Closed-walk bounds for the Γ-matrix Kitaev model on the line graph of the Cairo pentagonal lattice, K = (3, 3, 2, 3)

Spins 3/2, each with five anticommuting Hermitian matrices Γ that square to 1, sit on the infinite line graph of the Cairo pentagonal lattice (a site on each of its bonds, with two sites joined if those bonds meet). Its 2D cell has ten sites (A1 to A8, B1, B2), and B2(−1,0) is B2 shifted by (−1,0) cells. Each cell's 24 bonds form four symmetry classes:
class 1, K₁ = 3: A1–A5, A1–A8, A2–A3, A2–A6, A3–A4, A4–A6, A5–A7, A7–A8 (making squares)
class 2, K₂ = 3: A1–A7, A2–A4, A3–A6, A5–A8 (making dimers)
class 3, K₃ = 2: A1–B1, A2–B1, A3–B2(−1,0), A4–B1(0,−1), A5–B2, A6–B2, A7–B1(1,0), A8–B2(0,1) (making four-arm stars)
class 4, K₄ = 3: A1–A2, A3–A5(−1,0), A4–A7(−1,−1), A6–A8(0,−1) (making dimers)
A site uses a different Γ for each of its bonds in H = Σ K ΓᵢΓⱼ. Bound the ground-state energy per site, e, without assuming a flux sector.

Bounds are rounded outwards (lower ones down, upper ones up), and any percentage after “over” down. Gaps come from the printed bounds.

Kitaev's mapping turns H into free Majorana fermions with conserved bond signs uᵢⱼ = −uⱼᵢ = ±1. For the best signs, e = −⟨|ε|⟩/2, averaged over the eigenvalues ε of Mᵢⱼ = iKuᵢⱼ. Row sums show |ε| ≤ 14. The moments μₙ = ⟨εⁿ⟩ count closed walks, and odd loops cancel against their reverses. Let w₁, w₂, w₃, w₄, w₅, w₆ be the mean product of iu around these loops, from −1 (π flux) to 1:
w₁: A1–A5–A8–A7, four squares a cell
w₂: A1–A5–A7–A8, two squares a cell
w₃: A1–A2–A6–A8(0,−1)–B2–A5, eight hexagons a cell
w₄: A1–A2–A4–A6–B2–A5, eight hexagons a cell
w₅: A1–A2–A3–A6–B2–A5, eight hexagons a cell
w₆: A1–A5–B2–A6–A2–B1, four hexagons a cell
With ΣK² = 40 at A1 and 16 at B1,
  μ₂ = 176/5
  μ₄ = 11888/5 + (1296/5)w₁ + (648/5)w₂
  μ₆ = 945416/5 + (206064/5)w₁ + (103032/5)w₂ + (15552/5)w₃ + (15552/5)w₄ + (15552/5)w₅ + (3456/5)w₆
  μ₈ = 80992904/5 + (25196832/5)w₁ + (12598416/5)w₂ + (3483648/5)w₃ + (3379968/5)w₄ + (3379968/5)w₅ + (686592/5)w₆ + 701136v
where −1 ≤ v ≤ 1 averages the 190 further loops a cell that 8 steps can trace.

Cauchy–Schwarz gives e ≥ −√μ₂/2 ≥ −2.9665. An even polynomial that touches t = |ε| from above at 4 and 9 uses more:
  265680 + 26365t² − 230t⁴ + t⁶ − 158184t = (t − 4)²(t − 9)²(205 + 26t + t²) ≥ 0.
Averaging gives 158184⟨|ε|⟩ ≤ 4179816/5 − (92016/5)w₁ − (46008/5)w₂ + (15552/5)w₃ + (15552/5)w₄ + (15552/5)w₅ + (3456/5)w₆, which is at most 4367952/5, at w₁ = −1, w₂ = −1, w₃ = 1, w₄ = 1, w₅ = 1 and w₆ = 1. So e ≥ −30333/10985 > −2.7614.

For a trial sector, take u = 1 along each bond as listed, but −1 on A2–A3, A3–A4, A1–A7, A1–A2, A2(0,1)–A4(0,1), A5(0,1)–A8(0,1), A3(0,1)–B2(−1,1), A1(0,1)–A2(0,1) and A3(0,1)–A5(−1,1), repeated by (1,0) and (0,2). Then w₁ = −1, w₂ = −1, w₃ = 1, w₄ = 0, w₅ = 0 and w₆ = 1, and this sector has μ₄ = 9944/5 and μ₆ = 655328/5. Hölder's inequality gives e ≤ −√(μ₂³/μ₄)/2 ≤ −2.3414, and polynomials under |ε| of degree 8 and 60 give −2.5498 and −2.6638. An uncertified band sum is −2.6643.

Any even polynomial above |ε| on [0, 14] bounds e from below once every loop is given its worst flux. A linear program picks one of each degree, and Sturm's theorem checks it. The last two columns describe the uncertified optimum, and like the gap they use the loop relations.
degree | loop types | e ≥ | with loop relations | relative gap to −2.6638 | touches at t | w₁, w₂, w₃, w₄
2 | 0 | −2.9665 | −2.9665 | 11% | 5.9 | –
4 | 2 | −2.8825 | −2.8825 | 8.2% | 5.5, 14.0 | −1, −1
6 | 6 | −2.7595 | −2.7328 | 2.6% | 3.6, 8.3 | −1, −1, 1, 1
8 | 32 | −2.7573 | −2.7235 | 2.2% | 3.4, 8.1, 14.0 | −1, −1, 1, 0
10 | 158 | −2.7573 | −2.6906 | 1.0% | 2.6, 6.5, 9.0 | −0.95, −1, 1, 0.03
Loops of types 1 and 4 merge into one of type 5, whose sign is their product. That relation requires −w₁ + w₄ + w₅ ≤ 1. Without the relations, the optimum at degree 6 has w₁ = −1, w₄ = 1 and w₅ = 1, which makes the left side 3.

The best lower bound is the table's entry for degree 10 with loop relations, from a separate polynomial that isn't printed. So −2.6906 ≤ e ≤ −2.6638. At degree 10 with the loop relations, w₁ ≥ −0.23 would force e ≥ −2.6635, so over 61% of those squares have π flux; and w₂ ≥ −0.35 would force e ≥ −2.6635, so over 67% of those squares have π flux; and w₃ ≤ −0.76 would force e ≥ −2.6635, so over 12% of those hexagons have zero flux. The 0.0268 between the bounds is too wide for this energy argument to fix the sign of w₃. Only w₁, w₂ and w₃ were tested in this way.